The second P° level of three bosons on a centre of charge 4, by projecting the repulsion

Three identical spinless bosons of unit mass and charge −1 move around a fixed charge Z = 4. In the continuum and in atomic units, H = Σᵢ(pᵢ²/2 − 4/rᵢ) + Σᵢ<ⱼ 1/rᵢⱼ. The sector P° has L = 1 and odd parity, with multiplets at E₁ ≤ E₂ ≤ …. Enclose E₂.

Bounds and ranges are rounded outwards (lower ends down, upper ends up), with the blocks' levels rounded down. The shares kept and each step's gap come from the printed numbers.

Without repulsion the orbitals lie at −8/n², and P° begins with 1s²2p at −18; 1s²3p at −16.889; 1s²4p at −16.5. So E₂ ≥ −16.889. As Z → ∞ the second level becomes 1s²3p. The hydrogenic Slater integrals of 1s²3p, in units of Z, are F⁰ = 5/8 for 1s²; F⁰ = 1783/16384, G¹ = 891/65536 for 1s3p.

For a projector P on pair functions, Cauchy–Schwarz gives 1/r₁₂ ≥ P(P r₁₂ P)⁻¹P (Bazley). With a single function this replaces ⟨1/r₁₂⟩ by 1/⟨r₁₂⟩. At Z = 4 the three pairs of 1s²3p P° are:
pair | number | ⟨1/r₁₂⟩ | ⟨r₁₂⟩ | share kept
1s² S | 1 | F⁰ = 2.500 | 0.5469 | 73%
1s3p P° | 2 | F⁰ + G¹/3 = 0.4534 | 3.146 | 70%
Summed over pairs, that keeps 2.46 of a repulsion of 3.41.

Let P cover all pairs from 1s, 2p–3p, so that a boson outside this set feels no repulsion. Lower all omitted orbitals of each l to the first of them, written for instance ≥4p (Fox). This comparison Hamiltonian splits into blocks. The inner block, with all three in the set, has eight states, starting at −14.691 and −14.208. The others have infinitely degenerate levels. Here are the lowest few, one for each symmetry of the core, which is named by its largest component:
1s² S + ≥4p: −14.162 − 8/16 ≥ −14.662
1s2p P° + ≥2s: −9.198 − 8/4 ≥ −11.198
The first undercuts −14.208, so E₂ ≥ −14.662.

Next we add hydrogenic shells or compact orbitals r^(l+j) exp(−8r), j = 0, 1, …, whose one-boson levels are also replaced by lower bounds. Compact (1,1) means one s and one p in all. At each step E₂ lies above the lesser of the two block columns, and below full CI in the same orbitals, all verified in interval arithmetic. Gaps are relative to 3.015, the best CI energy's rise above −16.889, and times leave out the integrals and the other moves.
step | added | states | inner block's second level | lowest other block | CI | gap | seconds | other moves tried, and their gaps
1 | 1s, 2p–3p | 8 | −14.208 | S + ≥4p at −14.662 | −12.925 | 58% | 0.09 | –
2 | 4p–5p | 44 | −14.390 | S + ≥6p at −14.383 | −13.718 | 22% | 0.04 | compact (1,1): 44%
3 | compact (1,1) | 90 | −14.086 | S + ≥6p at −14.078 | −13.781 | 10% | 0.04 | 6p: 22%
4 | compact (2,2,1) | 192 | −13.967 | S + ≥6p at −13.962 | −13.844 | 4.1% | 0.1 | 6p: 10%
5 | compact (3,3,2,1) | 429 | −13.928 | S + ≥6p at −13.926 | −13.865 | 2.1% | 0.1 | 6p: 4.1%; 3d: 4.1%
6 | compact (5,4,3,2) | 920 | −13.913 | S + ≥6p at −13.913 | −13.872 | 1.4% | 0.1 | 6p: 2.1%; 3d: 2.1%
7 | compact (7,6,5,4,3) | 3186 | −13.900 | S + ≥6p at −13.902 | −13.874 | 0.93% | 0.4 | 6p: 1.3%; 3d: 1.3%
8 | 6p | 3578 | −13.900 | S + ≥7p at −13.843 | −13.874 | 0.86% | 0.5 | –
9 | 3d | 4022 | −13.900 | S + ≥7p at −13.843 | −13.874 | 0.86% | 0.6 | 7p: 0.86%
Step 2 moves the limiting block's ≥4p to ≥6p, worth 8(1/16 − 1/36) = 0.278, and the bound, now set by the inner block, gains 0.272. Step 8 moves the limiting block's ≥6p to ≥7p, worth 8(1/36 − 1/49) = 0.0590, and the bound, now set by the inner block, gains 0.002. Thus −13.900 ≤ E₂ ≤ −13.874, from step 9.

These diagnostics are uncertified, and use unrounded values. The last CI state's repulsion of 2.63 comes mainly from the pair symmetries below. The fourth column is the share that the projection misses in each step's own CI state. The last is how far the second inner level, whichever state that then is, falls if this symmetry's repulsion is dropped.
symmetry | pairs | repulsion | missed at steps 1–9 | fall
S | 1.00 | 2.19 | 26%, 26%, 6.3%, 2.8%, 1.9%, 1.5%, 1.0%, 1.0%, 1.0% | 2.32
P° | 2.00 | 0.436 | 31%, 2.3%, 1.9%, 1.4%, 0.96%, 0.69%, 0.35%, 0.34%, 0.33% | 0.668
In all 0.024 is missed, 94% of it in S pairs, against a last gap of 0.026. Traces aside, the CI state (in brackets, the inner block's) has 1.998 (1.998) s and 1.002 (1.002) p bosons, and in unscreened orbitals it includes 76% (75%) 1s²4p, 8.8% (9.6%) 1s²3p, 8.7% (8.8%) 1s²2p and 4.9% (4.6%) 1s²5p.

The P° continuum starts at the lowest S level of two bosons, which a separate calculation puts in [−13.656, −13.655]. So E₂ is bound by 0.218 to 0.245. Step 9's other eigenvalues put E₁ in [−14.173, −14.145]. With the inner block's next level in place of its second, the lower bound on E₃ first clears −13.874 at step 8, with −13.843, which proves E₃ − E₂ ≥ 0.031.

Beyond first order, Δ = E₂ + (19/18)Z² − 0.85172Z lies in [−0.418, −0.391]. Projection and CI at other charges give:
Z = 6 (1s, 2p–6p + 25 compact): E₂ in [−33.333, −33.280], Δ in [−0.444, −0.390]
Z = 10 (1s, 2p–7p + 25 compact): E₂ in [−97.535, −97.422], Δ in [−0.497, −0.383]